14 spin-polarized electrons on Haldane's sphere at 2l = 26 with V₁ repulsion

N = 14 spin-polarized electrons share the 27 orbitals of one Landau level on a sphere, a finite shell with l = 13. That is one flux quantum above the value 2l = 2 N − 3 of the Moore–Read ν = 1/2 state. With n_m the number of pairs of angular momentum 2l − m (m odd), and Haldane's pseudopotentials V_m as coefficients,
H = n₁.
Bound the ground-state energy E.

Bounds are rounded outwards (lower ones down, upper ones up), and the certificate's constant down. Gaps come from the printed numbers.

The 13 numbers n_m ≥ 0 sum to 91. Spread evenly over the pair states they give 13.22, the mean energy of all 2.0×10⁷ states. The occupations 011110000001111111000001110 of the L_z orbitals give E ≤ 8.87. An unrestricted determinant (0.2 s) gives E ≤ 8.29. The best vector in 381,676 occupation states (38 s) gives E ≤ 6.34. Gaps to the best upper bound are given as shares of the 6.88 gained below that mean.

Minimizing ⟨H⟩ over mean n_m, under conditions that every state obeys, bounds E from below. The rank-k density multipole has the square G_k = 14 + 2 Σ R_k(m) n_m ≥ 0, where the 6j symbol in R_k(m) = 27(−1)^m{13 13 26−m; 13 13 k} makes it a polynomial in x = (26 − m)(27 − m)/364 − 1: R₁ = x, R₂ = (1092 x² + 3 x − 364)/725. The 13 holes form h_m = n_m − (1/27) w_m ≥ 0 pairs in a channel of w_m states, so n₁ ≥ 17/9, n₃ ≥ 47/27, n₅ ≥ 43/27 and so on.
The G_k with k ≤ 4 leave the bound at the trivial 0.
With G₁, …, G₅ alone, the minimum 1.09 has n₁ ≈ 1.096, n₃ ≈ 33.74, n₉ ≈ 16.96, n₁₁ ≈ 21.27, n₁₉ ≈ 15.67 and n₂₁ ≈ 2.27, where R₅ ≈ −0.427, 0.009, −0.255, −0.340, 0.312, −0.069 and G₁ = G₂ = G₃ = G₄ = G₅ = 0. Dually, with rounded multipliers, every V_m ≥ 0.2392 + 0.6685 R₁ + 0.8820 R₂ + 0.7858 R₃ + 0.4684 R₄ + 0.1487 R₅, and Σ R_k n_m ≥ −7, so E ≥ 91·0.2392 − 7·2.9534 ≥ 1.09.
With G₁, …, G₁₀ alone, the minimum 1.13 has n₁ ≈ 1.13, n₃ ≈ 33.63, n₉ ≈ 18.67, n₁₁ ≈ 16.93, n₁₃ ≈ 3.44, n₁₉ ≈ 13.82 and n₂₁ ≈ 3.37, where R₉ ≈ −0.197, −0.122, −0.254, −0.035, 0.291, 0.017, 0.422 and G₁ = G₂ = G₃ = G₄ = G₅ = G₉ = 0. Dually, again with rounded multipliers, every V_m ≥ 0.2482 + 0.6846 R₁ + 0.8829 R₂ + 0.8050 R₃ + 0.4850 R₄ + 0.1790 R₅ + 0.0297 R₉, so E ≥ 91·0.2482 − 7·3.0662 ≥ 1.12.
Each row gives the bound, and the multipole that its minimum violates most, both from unrounded n_m.
conditions | E ≥ | gap | worst multipole | time
G_k, k ≤ 4 | 0.00 | 92% | G₁₁ = −30 | <1 ms
G_k, k ≤ 5 | 1.09 | 76% | G₁₁ = −13 | 1 ms
G_k, k ≤ 6 | 1.09 | 76% | G₁₁ = −13 | 1 ms
G_k, k ≤ 8 | 1.09 | 76% | G₁₁ = −13 | 2 ms
G_k, k ≤ 10 | 1.13 | 76% | G₁₁ = −11 | 3 ms
G_k, k ≤ 12 | 1.86 | 65% | G₁₃ = −10 | 3 ms
G_k, k ≤ 16 | 2.43 | 57% | G₂₂ = −3.4 | 4 ms
G_k, k ≤ 20 | 2.43 | 57% | G₂₂ = −3.4 | 5 ms
G_k, k ≤ 26 | 2.44 | 57% | all ≥ 0 | 10 ms
all G_k, holes | 2.45 | 57% | all ≥ 0 | 10 ms

A rounded certificate for the full linear program subtracts
0.3241 G₁ + 0.3533 G₂ + 0.2497 G₃ + 0.1068 G₄ + 0.0161 G₅ + 0.0351 G₁₀ + 0.1078 G₁₁ + 0.1476 G₁₂ + 0.1285 G₁₃ + 0.0573 G₁₄ + 0.0027 G₂₂ + 0.0199 h₁₉
from H, leaving the constant −21.3950 and pair energies ≥ 0.2619. So E ≥ 91·0.2619 − 21.3950 ≥ 2.43. The best trial state's excess of 3.91 over that sits, by unrounded values, in G₃ (16%), G₄ (15%), G₁₂ (14%), G₁₃ (13%), G₁₁ (11%) and G₂ (10%), with the other 21% in smaller terms. The unrounded certificate, which isn't printed, proves the stronger 2.45.

For cubic O, O†O + OO† has no three-body part, so it constrains the n_m too. Its positivity for O = a†a†a† (T1: 35 blocks up to 5×5, 40 ms) gives 4.26 (gap 30%). Adding O = a†a†a (T2: 39 blocks up to 13×13, 0.1 s) gives 5.54 (gap 12%). In all, 5.54 ≤ E ≤ 6.34, with the lower bound from the run with T2, whose own certificate isn't printed.

The mean n_m for m ≤ 19 at each optimum, and the structure factor from all the unrounded n_m (uncertified):
m | x | spread evenly | linear program | + T1, T2 | best trial
1 | 0.79 | 13.22 | 2.45 | 5.55 | 6.33
3 | 0.52 | 12.19 | 26.96 | 20.01 | 18.61
5 | 0.27 | 11.15 | 9.74 | 11.16 | 10.90
7 | 0.04 | 10.11 | 1.62 | 6.71 | 8.04
9 | −0.16 | 9.07 | 8.01 | 8.49 | 9.41
11 | −0.34 | 8.04 | 12.37 | 10.73 | 9.63
13 | −0.50 | 7.00 | 14.70 | 8.68 | 7.78
15 | −0.64 | 5.96 | 4.51 | 6.26 | 5.85
17 | −0.75 | 4.93 | 1.11 | 3.89 | 4.61
19 | −0.85 | 3.89 | 0.56 | 3.07 | 3.86
G_k/14 for k = 1, …, 12, linear program: 0, 0, 0, 0, 0, 3.20, 1.67, 0.70, 0.79, 0, 0, 0.
+ T1, T2: 0.00, 0.06, 0.15, 0.29, 0.60, 1.84, 1.25, 0.79, 0.56, 0.40, 0.25, 0.18.
Best trial: 0.01, 0.08, 0.18, 0.38, 0.72, 1.42, 1.28, 0.79, 0.55, 0.40, 0.29, 0.25.

Adding ⟨H⟩ ≤ 6.34 and extremizing each quantity proves that every ground state has 17.52 ≤ ⟨n₃⟩ ≤ 20.48, 9.82 ≤ ⟨G₆⟩ ≤ 31.50 and G₁ ≤ 2.70. As L(L + 1) = 182 G₁, its angular momentum is L ≤ 21, out of a possible 91.